12 repelling beads joined by 14 springs

Classical beads a to l move in a plane. Each of the springs ab, al, bc, bk, cd, ce, ef, eh, fg, fi, gh, ij, ik, kl has the energy r²/2, and each of the 66 pairs of beads adds −ln r, r being their distance. Springs can cross. Enclose the lowest energy E₀.

Bounds are rounded outwards (lower ones down, upper ones up), the best c down, and energies in other dimensions up. Gaps come from the printed bounds.

For any w > 0, −ln r ≥ m(w) − wr²/2 with m = (1 + ln w)/2, and equality at w = 1/r². Giving each pair a weight w leaves Σ m(w) plus a quadratic form in the positions, with the matrix Ω = L − L(w), where L is the springs' graph Laplacian and L(w) that of the weights. So Ω ⪰ 0 proves E₀ ≥ Σ m(w).

Equal weights. The degrees are 2, 3, 3, 1, 3, 3, 2, 2, 3, 1, 3, 2, and det(λ − L) = λ(λ − 2)²(λ² − 3λ + 1)(λ² − 5λ + 3)(λ² − 7λ + 11)(λ³ − 9λ² + 21λ − 8). Its lowest nonzero root, 0.382, must cover the eigenvalue 12w of L(w), so w = 0.03183 (rounded down) and E₀ ≥ −80.77.

Paths. There are 14, 18, 19, 12, 3 pairs at graph distances D = 1, 2, 3, 4, 5. Try w = c/D². By Cauchy–Schwarz a pair's r² is at most D times the sum of r² along a shortest path, so it loads each spring there by c/D, shared equally among such paths. The loads, divided by c, are
bc ce fi ik: 1 + 4/2 + (13/2)/3 + 5/4 + (3/2)/5 = 6.7167
bk ef: 1 + 3/2 + (9/2)/3 + (10/3)/4 + 1/5 = 5.0333
cd ij: 1 + 2/2 + 4/3 + 3/4 + 1/5 = 4.2833
ab eh fg kl: 1 + 2/2 + 3/3 + 3/4 + 1/5 = 3.95
al gh: 1 + 1/2 + 1/3 + (5/3)/4 + (1/2)/5 = 2.35
Loads up to 1 keep Ω ⪰ 0, so c ≈ 0.1489. The unrounded c gives m ≈ −0.4523, −1.1454, −1.5509, −1.8386, −2.0617 and E₀ ≥ −84.67. Testing Ω directly allows c = 0.2316, for −70.09.

Free weights. E is convex in the Gram matrix of the beads, so its minimum in 11 dimensions is easy to find, and its unrounded distances give the best w, here rounded down.
pairs | D | r | w | m
ab eh fg kl | 1 | 1.931 | 0.268 | −0.1584
al gh | 1 | 1.337 | 0.559 | 0.2092
bc ce fi ik | 1 | 2.817 | 0.126 | −0.5357
bk ef | 1 | 2.035 | 0.241 | −0.2115
cd ij | 1 | 1.934 | 0.267 | −0.1603
ac ch gi il | 2 | 4.674 | 0.0457 | −1.0428
ak bl eg fh | 2 | 2.540 | 0.154 | −0.4354
bd de fj jk | 2 | 4.158 | 0.0578 | −0.9254
be fk | 2 | 4.827 | 0.0429 | −1.0744
bi cf ck ei | 2 | 4.241 | 0.0555 | −0.9457
ad dh gj jl | 3 | 5.706 | 0.0307 | −1.2417
ae bh fl gk | 3 | 6.736 | 0.022 | −1.4084
ai cg cl hi | 3 | 5.334 | 0.0351 | −1.1748
bf ek | 3 | 5.239 | 0.0364 | −1.1566
bj df dk ej | 3 | 5.934 | 0.0283 | −1.2824
ci | 3 | 4.939 | 0.0409 | −1.0983
af bg el hk | 4 | 6.935 | 0.0207 | −1.4388
ah gl | 4 | 8.627 | 0.0134 | −1.6563
aj dg dl hj | 4 | 6.658 | 0.0225 | −1.3971
cj di | 4 | 6.873 | 0.0211 | −1.4292
ag hl | 5 | 8.730 | 0.0131 | −1.6676
dj | 5 | 8.807 | 0.0128 | −1.6792
Ω has the diagonal 0.816, 1.947, 2.146, 0.421, 1.947, 1.947, 0.816, 0.816, 2.146, 0.421, 1.947, 0.816, and exact elimination finds only the positive pivots 0.816, 1.29, 1.61, 0.126, 0.794, 1.50, 0.492, 0.06, 0.575, 0.007, 0.02. So E₀ ≥ −65.018. Weights of 14 digits (<0.01 s) give −64.950857, and with the best of 150 descents in 2D,
−64.950857 ≤ E₀ ≤ −64.950856.

Relative to the spring energy, which the virial theorem fixes at 33, the gap is 48% with equal weights, 60% with paths, 16% with the best c and under 0.0001% with free weights. The relaxed optimum spans 2 dimensions (numerically), with Σx² = 97.7, 56.9 along its principal axes. In 1D the best found is −45.307.